Pair creation of bosons on a graph of six sites and seven bonds

The a are boson annihilation operators. Enclose the lowest eigenvalue E₀ of
  (a) H = 6a₁†a₁ + 6a₂†a₂ + 6a₃†a₃ + 6a₄†a₄ + 6a₅†a₅ + 5a₆†a₆ + (2a₁a₂ + 2a₂a₃ + a₂a₄ + a₂a₅ + a₂a₆ + a₄a₆ + a₅a₆ + h.c.)
  (b) H = 6a₁†a₁ + 6a₂†a₂ + 6a₃†a₃ + 6a₄†a₄ + 6a₅†a₅ + 6a₆†a₆ + (a₁a₂ + a₂a₃ + a₂a₄ + a₂a₅ + a₂a₆ + a₄a₆ + a₅a₆ + h.c.)
  (c) H = 4a₁†a₁ + 4a₂†a₂ + 4a₃†a₃ + 4a₄†a₄ + 4a₅†a₅ + 4a₆†a₆ + (a₁a₂ + a₂a₃ + a₂a₄ + a₂a₅ + a₂a₆ + a₄a₆ + a₅a₆ + h.c.)

Bounds are rounded outwards (lower ones down, upper ones up). Percentages come from the rounded numbers as printed.

(a) Write |A|² for A†A, and share each pair term between the squares of its two sites:
  |5a₁ + a₂†|² = 1 + 25a₁†a₁ + a₂†a₂ + (5a₁a₂ + h.c.)
  |2a₁† + 10a₂ + 2a₃† + a₄† + a₅† + a₆†|² = 11 + 4a₁†a₁ + 100a₂†a₂ + 4a₃†a₃ + a₄†a₄ + a₅†a₅ + a₆†a₆ + (20a₁a₂ + 4a₃†a₁ + 2a₄†a₁ + 2a₅†a₁ + 2a₆†a₁ + 20a₂a₃ + 10a₂a₄ + 10a₂a₅ + 10a₂a₆ + 2a₄†a₃ + 2a₅†a₃ + 2a₆†a₃ + a₅†a₄ + a₆†a₄ + a₆†a₅ + h.c.)
  |a₂† + 5a₃|² = 1 + a₂†a₂ + 25a₃†a₃ + (5a₂a₃ + h.c.)
  |a₂† + 10a₄ + a₆†|² = 2 + a₂†a₂ + 100a₄†a₄ + a₆†a₆ + (10a₂a₄ + a₆†a₂ + 10a₄a₆ + h.c.)
  |a₂† + 10a₅ + a₆†|² = 2 + a₂†a₂ + 100a₅†a₅ + a₆†a₆ + (10a₂a₅ + a₆†a₂ + 10a₅a₆ + h.c.)
  |a₂† + a₄† + a₅† + 8a₆|² = 3 + a₂†a₂ + a₄†a₄ + a₅†a₅ + 64a₆†a₆ + (a₄†a₂ + a₅†a₂ + 8a₂a₆ + a₅†a₄ + 8a₄a₆ + 8a₅a₆ + h.c.)
Subtracting these from H with weights 1/5, 1/20, 1/5, 1/20, 1/20, 1/16 leaves R, where
  80R = −107 + 64a₁†a₁ + 35a₂†a₂ + 64a₃†a₃ + 71a₄†a₄ + 71a₅†a₅ + 68a₆†a₆ − (16a₃†a₁ + 8a₄†a₁ + 8a₅†a₁ + 8a₆†a₁ + 5a₄†a₂ + 5a₅†a₂ + 8a₆†a₂ + 8a₄†a₃ + 8a₅†a₃ + 8a₆†a₃ + 9a₅†a₄ + 4a₆†a₄ + 4a₆†a₅ + h.c.).
Its quadratic part is diagonally dominant, hence nonnegative, so E₀ ≥ −1.3375.

For an upper bound, take (13 − 2a₁†a₂† − 2a₂†a₃† − a₂†a₄† − a₂†a₅† − a₂†a₆† − a₄†a₆† − a₅†a₆†)|0⟩. With amplitudes v₀ and vᵢⱼ, pair couplings g and frequencies ω, the energy is 2v₀Σ gᵢⱼvᵢⱼ + Σ (ωᵢ + ωⱼ)vᵢⱼ² over the squared norm. So ⟨H⟩ = [26·(−13) + 12·4 + 12·4 + 12 + 12 + 11 + 11 + 11]/182 = −185/182 ≤ −1.0164.

Hence −1.3375 ≤ E₀ ≤ −1.0164, a gap of 32% of the trial energy's depth below the vacuum (at 0). Numerically (uncertified) E₀ ≈ −1.2071, so the upper bound has 59% of the slack.

(b) Take
  |10a₁ + a₂†|² = 1 + 100a₁†a₁ + a₂†a₂ + (10a₁a₂ + h.c.)
  |a₁† + 10a₂ + a₃† + a₄† + a₅† + a₆†|² = 5 + a₁†a₁ + 100a₂†a₂ + a₃†a₃ + a₄†a₄ + a₅†a₅ + a₆†a₆ + (10a₁a₂ + a₃†a₁ + a₄†a₁ + a₅†a₁ + a₆†a₁ + 10a₂a₃ + 10a₂a₄ + 10a₂a₅ + 10a₂a₆ + a₄†a₃ + a₅†a₃ + a₆†a₃ + a₅†a₄ + a₆†a₄ + a₆†a₅ + h.c.)
  |a₂† + 10a₃|² = 1 + a₂†a₂ + 100a₃†a₃ + (10a₂a₃ + h.c.)
  |a₂† + 10a₄ + a₆†|² = 2 + a₂†a₂ + 100a₄†a₄ + a₆†a₆ + (10a₂a₄ + a₆†a₂ + 10a₄a₆ + h.c.)
  |a₂† + 10a₅ + a₆†|² = 2 + a₂†a₂ + 100a₅†a₅ + a₆†a₆ + (10a₂a₅ + a₆†a₂ + 10a₅a₆ + h.c.)
  |a₂† + a₄† + a₅† + 10a₆|² = 3 + a₂†a₂ + a₄†a₄ + a₅†a₅ + 100a₆†a₆ + (a₄†a₂ + a₅†a₂ + 10a₂a₆ + a₅†a₄ + 10a₄a₆ + 10a₅a₆ + h.c.)
Subtracting these from H with weights 1/20, 1/20, 1/20, 1/20, 1/20, 1/20 leaves R, where
  20R = −14 + 19a₁†a₁ + 15a₂†a₂ + 19a₃†a₃ + 18a₄†a₄ + 18a₅†a₅ + 17a₆†a₆ − (a₃†a₁ + a₄†a₁ + a₅†a₁ + a₆†a₁ + a₄†a₂ + a₅†a₂ + 2a₆†a₂ + a₄†a₃ + a₅†a₃ + a₆†a₃ + 2a₅†a₄ + a₆†a₄ + a₆†a₅ + h.c.).
Its quadratic part is diagonally dominant, hence nonnegative, so E₀ ≥ −7/10 = −0.7.

For an upper bound, take (12 − a₁†a₂† − a₂†a₃† − a₂†a₄† − a₂†a₅† − a₂†a₆† − a₄†a₆† − a₅†a₆†)|0⟩. So ⟨H⟩ = [24·(−7) + 12 + 12 + 12 + 12 + 12 + 12 + 12]/151 = −84/151 ≤ −0.5562.

Hence −0.7 ≤ E₀ ≤ −0.5562, a gap of 26% of the trial energy's depth below the vacuum (at 0). Numerically E₀ ≈ −0.6097, so the lower bound has 63% of the slack.

(c) Take
  |6a₁ + a₂†|² = 1 + 36a₁†a₁ + a₂†a₂ + (6a₁a₂ + h.c.)
  |a₁† + 6a₂ + a₃† + a₄† + a₅† + a₆†|² = 5 + a₁†a₁ + 36a₂†a₂ + a₃†a₃ + a₄†a₄ + a₅†a₅ + a₆†a₆ + (6a₁a₂ + a₃†a₁ + a₄†a₁ + a₅†a₁ + a₆†a₁ + 6a₂a₃ + 6a₂a₄ + 6a₂a₅ + 6a₂a₆ + a₄†a₃ + a₅†a₃ + a₆†a₃ + a₅†a₄ + a₆†a₄ + a₆†a₅ + h.c.)
  |a₂† + 6a₃|² = 1 + a₂†a₂ + 36a₃†a₃ + (6a₂a₃ + h.c.)
  |a₂† + 6a₄ + a₆†|² = 2 + a₂†a₂ + 36a₄†a₄ + a₆†a₆ + (6a₂a₄ + a₆†a₂ + 6a₄a₆ + h.c.)
  |a₂† + 6a₅ + a₆†|² = 2 + a₂†a₂ + 36a₅†a₅ + a₆†a₆ + (6a₂a₅ + a₆†a₂ + 6a₅a₆ + h.c.)
  |a₂† + a₄† + a₅† + 6a₆|² = 3 + a₂†a₂ + a₄†a₄ + a₅†a₅ + 36a₆†a₆ + (a₄†a₂ + a₅†a₂ + 6a₂a₆ + a₅†a₄ + 6a₄a₆ + 6a₅a₆ + h.c.)
Subtracting these from H with weights 1/12, 1/12, 1/12, 1/12, 1/12, 1/12 leaves R, where
  12R = −14 + 11a₁†a₁ + 7a₂†a₂ + 11a₃†a₃ + 10a₄†a₄ + 10a₅†a₅ + 9a₆†a₆ − (a₃†a₁ + a₄†a₁ + a₅†a₁ + a₆†a₁ + a₄†a₂ + a₅†a₂ + 2a₆†a₂ + a₄†a₃ + a₅†a₃ + a₆†a₃ + 2a₅†a₄ + a₆†a₄ + a₆†a₅ + h.c.).
Its quadratic part is diagonally dominant, hence nonnegative, so E₀ ≥ −7/6 ≥ −1.1667.

For an upper bound, take (9 − a₁†a₂† − a₂†a₃† − a₂†a₄† − a₂†a₅† − a₂†a₆† − a₄†a₆† − a₅†a₆†)|0⟩. So ⟨H⟩ = [18·(−7) + 8 + 8 + 8 + 8 + 8 + 8 + 8]/88 = −35/44 ≤ −0.7954.

Hence −1.1667 ≤ E₀ ≤ −0.7954, a gap of 47% of the trial energy's depth below the vacuum (at 0). Numerically E₀ ≈ −0.9800, so the lower bound has 50% of the slack.